The mass polarization in the lowest ²S level of Ar¹⁵⁺, from bounds on energies

Ar¹⁵⁺ has three electrons around a clamped point nucleus of charge Z = 18. In the continuum, H = Σᵢ(pᵢ²/2 − 18/rᵢ) + Σᵢ<ⱼ 1/rᵢⱼ hartree. The sector ²S has spin 1/2, L = 0 and even parity, with multiplets at E₁ ≤ E₂ ≤ …. Enclose the mean of A = Σᵢ<ⱼ pᵢ·pⱼ in the exact state at E₁.

Bounds, including those on the percentage change in the shift, are rounded outwards (lower ones down, upper ones up). Widths and that change come from the printed bounds.

Let E(s) be the lowest ²S level of H + sA. Using the exact state as a trial function for it gives E(s) ≤ E₁ + s⟨A⟩. So an upper bound on E₁ and a lower bound on E(s) confine ⟨A⟩, from below if s > 0 and from above if s < 0. With 300 Gaussians exp(−Σ aᵢⱼ rᵢ·rⱼ), projected on ²S, E₁ ≤ −346.498710. That state has ⟨A⟩ = 2.624, which isn't a bound. A separate calculation gives E₁ ≥ −346.500 and E₂ ≥ −327.579.

With T the kinetic energy, (Σpᵢ)² ≥ 0 gives A ≥ −T, and Σ(pᵢ − pⱼ)² ≥ 0 gives A ≤ 2T. The virial theorem has ⟨T⟩ = −E₁, so for free −346.500 ≤ ⟨A⟩ ≤ 693.000.

Temple's inequality for H + sA needs a lower bound ρ on its second level. The kinetic energy T + sA is at least (1 − s)T for s > 0, and (1 − 2|s|)T for s < 0. By dilation, −327.579 divided by the same factor will do. It sinks to −346.498710 at s = 0.055 and s = −0.027, which limits the steps. We reoptimize the Gaussians for each s, and use the form of the inequality that weights the residual by inverse kinetic energy, in ball arithmetic. The sixth column is the width of E(s)'s enclosure divided by the size of s.
s | ρ | E(s) ≤ | E(s) ≥ | ⟨A⟩ | width per step | seconds
−0.01 | −334.265 | −346.534311 | −346.535072 | ≤ 3.64 | 0.076 | 16
−0.003 | −329.557 | −346.507425 | −346.507954 | ≤ 3.082 | 0.18 | 16
−0.001 | −328.236 | −346.501430 | −346.501911 | ≤ 3.201 | 0.48 | 15
−0.0003 | −327.776 | −346.499508 | −346.499981 | ≤ 4.24 | 1.6 | 15
0.0003 | −327.678 | −346.497934 | −346.498399 | ≥ 1.03 | 1.6 | 16
0.001 | −327.907 | −346.496181 | −346.496669 | ≥ 2.041 | 0.49 | 15
0.003 | −328.565 | −346.491680 | −346.492189 | ≥ 2.173 | 0.17 | 15
0.01 | −330.888 | −346.481793 | −346.482378 | ≥ 1.633 | 0.059 | 17

The best steps are 0.003 and −0.003, so 2.173 ≤ ⟨A⟩ ≤ 3.082, a width of 0.26% of the kinetic energy. At s = 0 the same inequality gives E₁ ≥ −346.499272, a width of only 5.6×10⁻⁴. The upper bounds at s = 0 and ±0.01 bend as −93s², so a step costs about 93|s| + 5.6×10⁻⁴/|s|. That is least at |s| = 0.0025, where the two sides add up to 0.91, against the actual 0.91.

To first order a nucleus of mass M shifts the level by ⟨(Σpᵢ)²⟩/2M = (−E₁ + ⟨A⟩)/M. With −346.499272 ≤ E₁ ≤ −346.498710, the numerator lies in [348.67, 349.59]. In this level, 1s²2s at large Z, the momenta are proved to be parallel on average, which adds 0.62 to 0.89% to the shift that reduced masses alone would give.